A moment hierarchy for Mn₈ as a square prism

All 8 sites are Mn²⁺ (s = 5/2). H = Σ J Sᵢ·Sⱼ over 12 bonds (model values, cm⁻¹):
J = 4 on 1–5, 2–6, 3–7, 4–8
J = 1 on 1–2, 1–4, 2–3, 3–4, 5–6, 5–8, 6–7, 7–8
It has 1,679,616 states and 16 site symmetries. Enclose its ground-state energy E₀.

Bounds are rounded outwards (lower ones down, upper ones up). Gaps and percentages come from the printed bounds.

Luttinger–Tisza. The matrix J has det(x − J) = (x + 6)(x + 4)²(x + 2)(x − 2)(x − 4)²(x − 6). Its lowest eigenvalue is −6, so J + μ ⪰ 0 for μ = 6. Then H + ½Σ μSᵢ² is a sum of squares, and E₀ ≥ −½Σ μ s(s+1) = −½(8×6×8.75) ≥ −210.00. With s² instead, unentangled states have ⟨H⟩ ≥ −150.00.

Or split H into solvable pieces and their symmetry images, and add up the minima. S(A) sums the spins on the sites A:
  S(1,6)·S(2,5) ≥ −5×(5 + 1) = −30; likewise S(1,8)·S(4,5), S(2,7)·S(3,6) and S(3,8)·S(4,7)
  2 S₁·S₅ ≥ −2×(5/2)×(5/2 + 1) = −17.5; likewise S₂·S₆, S₃·S₇ and S₄·S₈
Pairs in several pieces get their full J: 2 + 2×1 = 4 on 1–5 (and pairs equivalent by symmetry). So E₀ ≥ −4×30 − 4×17.5 = −190. Luttinger–Tisza's optimum would make S(1,6)·S(2,5) ≈ −35.0, below its minimum.

From above, couple spins of sizes a and b to c (a ⊗ b → c), step by step. In a coupled state Sᵢ acts as gᵢS(A) (projection theorem), with g = 1 at first. Joining A to B adds the energy K times the product S(A)·S(B), where K = Σ J gᵢgⱼ over the bonds between them:
  Align S(1,6,8) to 15/2: g = 1/3.
  Align S(2,4,7) to 15/2: g = 1/3.
  S(2,4,7) with S₃, 15/2 ⊗ 5/2 → 5: product (30 − 63.75 − 8.75)/2 = −21.25, K = 2×1×(1/3) + 4×(1/3) = 2, energy −42.5; g scales by (63.75 − 21.25)/30 = 17/12 and −5/12.
  S(2,3,4,7) with S₅, 5 ⊗ 5/2 → 15/2: product (63.75 − 30 − 8.75)/2 = 12.5, K = 0, energy 0; g scales by (30 + 12.5)/63.75 = 2/3 and 1/3.
  S(1,6,8) with S(2,3,4,5,7), 15/2 ⊗ 15/2 → 0: product (0 − 63.75 − 63.75)/2 = −63.75, K = 4×1×(17/54)×(1/3) + 4×(1/3)×(1/3) + 2×4×(17/54)×(1/3) + 2×1×(1/3)×(1/3) = 52/27, energy −1105/9.
So E₀ ≤ −42.5 − 1105/9 = −2975/18, with S = 0.

Matrix-product states of spin 0 keeping 10, 30 and 100 multiplets (0.7 s) certify E₀ ≤ −174.65, −174.692 and −174.693. From below, minimize ⟨H⟩ over moments that obey ⟨O†O⟩ ≥ 0 for O in a growing span of operators, and two commutator conditions that any ground state meets. Quadratics are Sᵢ·Sⱼ, Sᵢ×Sⱼ and the symmetric traceless tensors SᵢᵃSⱼᵇ (also with i = j). Gaps are relative to the best trial energy, −174.693:
  the identity and the 8 spins, which is Luttinger–Tisza with the best μ (5 moments, <0.1 s): E₀ ≥ −210.00, gap 20%
  + quadratics on the 12 bonds (34 moments, <0.1 s): E₀ ≥ −175.43, gap 0.42%
  + quadratics on 24 pairs within distance 2 (49 moments, <0.1 s): E₀ ≥ −175.18, gap 0.28%
  + quadratics on all 28 pairs (49 moments, 0.1 s): no gain at this precision
  + ⟨[H, Sᵢ·Sⱼ×Sₖ]⟩ = 0 (49 moments, <0.1 s): no gain at this precision
  + ⟨[O†, [H, O]]⟩ ≥ 0 (49 moments, 0.2 s): E₀ ≥ −175.03, gap 0.19%
  + Sᵢ(Sⱼ·Sₖ) and Sᵢ·Sⱼ×Sₖ on connected sites (222 moments, 0.4 s): E₀ ≥ −174.712, gap 0.011%
So −21.8390 ≤ E₀/8 ≤ −21.8366. Entanglement gains at least −150 + 174.693 = 24.693 cm⁻¹, and the enclosure's width, 0.019, is 0.077% of that.

The quadratics gain 34.82 in reaching −175.18. That bound falls to −177.07 (5% of the gain lost) without Sᵢ·Sⱼ, falls to −198.84 (68% of the gain lost) without Sᵢ×Sⱼ and barely changes without the tensors.

Uncertified mean ⟨Sᵢ·Sⱼ⟩ in the last relaxation (trial state in brackets):
  distance 1: −6.03 (−6.04) on 8 pairs like 1–2, −7.90 (−7.90) on 4 pairs like 1–5
  distance 2: 5.29 (5.29) on 4 pairs like 1–3, 5.65 (5.66) on 8 pairs like 1–6
  distance 3: −5.38 (−5.39) on 4 pairs like 1–7
The pieces' gap of 8.8% arises as the trial state's unrounded correlations give S(1,6)·S(2,5) ≈ −27.9 against −30 and 2 S₁·S₅ ≈ −15.8 against −17.5.

With ⟨H⟩ at most the trial energy, quadratics and commutators certify that in any ground state ⟨Sᵢ·Sⱼ⟩, averaged over the 8 pairs like 1–2, is in [−6.09, −5.88], out of [−8.75, 6.25]. Likewise S(S+1) ≤ 0.6, so the total spin is 0. As no loop is frustrated, Lieb–Mattis agrees.